The Hartree–Fock weight in 7-aminocoumarin, from energy moments

7-Aminocoumarin, C₉H₇NO₂, has the SMILES Nc1ccc2ccc(=O)oc2c1, whose order numbers its heavy atoms. It is held planar, with these (y, z) in Å: N1 (1.40, −3.08), C2 (0.68, −1.92), C3 (−0.74, −1.95), C4 (−1.46, −0.78), C5 (−0.83, 0.48), C6 (−1.51, 1.74), C7 (−0.81, 2.91), C8 (0.64, 2.93), O9 (1.35, 3.91), O10 (1.27, 1.68), C11 (0.58, 0.50), C12 (1.33, −0.67), H on N1 (2.41, −3.07), H on N1 (0.94, −3.98). The other hydrogens lie on the outer bisectors, with C–H = 1.09 Å. Ĥ is the Coulomb Hamiltonian of 8 of its 14 valence π electrons (76 electrons in all are frozen) in 8 orbitals: π₄² π₅² π₆² π₇² of Hartree–Fock (RHF) in 6-31G, and the lowest 4 of the 5 virtual π combinations closest to the STO-3G space. Its rounded integrals define a finite-basis problem, not the continuum one. Energies are in mEh, with totals counted from E(RHF) = −548.848 Eh. The Fock levels are π₄ −483 (23% on C5), π₅ −398 (21% each on C6 and C7), π₆ −348 (35% on C12), π₇ −290 (23% on C5), π₈ 133 (27% on C6), π₉ 210 (33% on C11), π₁₀ 242 (18% on C8) and π₁₁ 350 (22% each on C7 and C8). Percentages are uncertified weights of orbitals on atoms and, below, of vectors in excitations i → a of the RHF determinant (only the largest are listed).

ψ is the lowest of 1764 ¹A′ states (in Cs), with energy E₀. Bound w = |⟨Φ|ψ⟩|², for the RHF determinant Φ, from its Lanczos coefficients a_k (diagonal) and b_k, which encode its energy moments, and a sharp floor under the second level. Bounds are rounded outwards. Widths are taken from the printed bounds; other table entries, intermediate steps and diagnostics use unrounded values.

As exceptions, (V/D)², the share of the variance and the share of the slack come from the printed numbers.

The second ¹A′ level (78% π₇ → π₈), rounded down, is β = 195. A verified Cholesky factorization of Ĥ − β plus a rank-one term proves that only ψ lies below it (this step needs the whole matrix, and is not timed below). So w is Φ's whole weight below 195. These are the heaviest excitations in ψ, each with the norm V and mean energy D of its part of ĤΦ, and the first-order weight (V/D)² (all uncertified):
excitation | coupling V | energy D | (V/D)² | weight in ψ
π₆² → π₉² | 58 | 697 | 0.0069 | 0.0062
π₇² → π₈² | 36 | 545 | 0.0044 | 0.0041
π₅² → π₈² | 46 | 725 | 0.0040 | 0.0040
π₆ π₇ → π₈ π₉ | 43 | 654 | 0.0043 | 0.0039
π₆ π₇ → π₉ π₁₀ | 49 | 751 | 0.0043 | 0.0037

Their V² make up 27% of the variance, b₁² = 201.09². With a₁ = 0, Cantelli's inequality gives w ≥ 195²/(195² + 201.09²) ≈ 0.484. Next, a₂ = 823.24, so the Ritz values are 411.62 ∓ √(411.62² + 201.09²) = −46.49 and 869.73. As E₀ is below the first, averaging (Ĥ − 869.73)² in Φ gives w ≤ (201.09² + 869.73²)/916.22² ≈ 0.950 (Gauss). For the other side, the pivots of the Lanczos matrix minus β start from d₁ = −195, with d₂ = 823.24 − 195 + 201.09²/195 = 835.6. Closing the chain with a* = β + b₂²/d₂ = 195 + 344.44²/835.6 = 337.0 makes β an eigenvalue, with the levels −67.7, 195 and 1032.9 (Gauss–Radau) and the lowest eigenvector (1, −0.3364, 0.2864). No spectrum with these moments has less weight below β (Chebyshev–Markov–Stieltjes), so w ≥ 1/(1 + 0.3364² + 0.2864²) ≈ 0.836.

Repeating this for 9 steps (11 ms to find a_k and b_k), the lowest levels also enclose E₀ (Lehmann, Ritz). The last column uses the uncertified w = 0.92704:
k | a_k | b_k | d_k | a* | E₀ ≥ | E₀ ≤ | w ≥ | w ≤ | width/(1 − w)
1 | 0 | 201 | −195 | −12 | −207.4 | 0 | 0.484 | 1 | 7.1
2 | 823 | 344 | 836 | 337 | −67.7 | −46.4 | 0.836 | 0.950 | 1.6
3 | 1315 | 568 | 978 | 524 | −55.2 | −51.3 | 0.907 | 0.936 | 0.40
4 | 1499 | 742 | 975 | 760 | −53.4 | −52.2 | 0.9215 | 0.9308 | 0.13
5 | 1783 | 850 | 1023 | 901 | −52.93 | −52.58 | 0.9253 | 0.9289 | 0.049
6 | 1861 | 952 | 960 | 1139 | −52.82 | −52.69 | 0.9264 | 0.9281 | 0.023
7 | 1974 | 991 | 835 | 1371 | −52.790 | −52.740 | 0.92681 | 0.92751 | 0.0096
8 | 2224 | 937 | 852 | 1224 | −52.781 | −52.762 | 0.92693 | 0.92722 | 0.0040
9 | 2142 | 894 | 918 | 1066 | −52.7764 | −52.7703 | 0.92699 | 0.92711 | 0.0016

At k = 3, 69% of the slack is in the lower bound, whose spectrum puts 0.042 at 195. The true second level has 0.0029, and the heaviest excited levels have 0.0029 at 195 (78% π₇ → π₈), 0.0042 at 503 (9.4% π₄ → π₁₁) and 0.0023 at 642 (5.6% π₆ π₇ → π₈ π₉), uncertified. Lowering β to 71 or −3 would leave w ≥ 0.851 or 0.604. Knowing E₀ = −52.77 would give Eckart's w ≥ 195/247.77 ≈ 0.787, and Gordon's w ≤ 1/(1 + (52.77/201.09)²) ≈ 0.936, and then [0.912, 0.930] at k = 2, [0.9245, 0.9280] at k = 3 and [0.92642, 0.92741] at k = 4.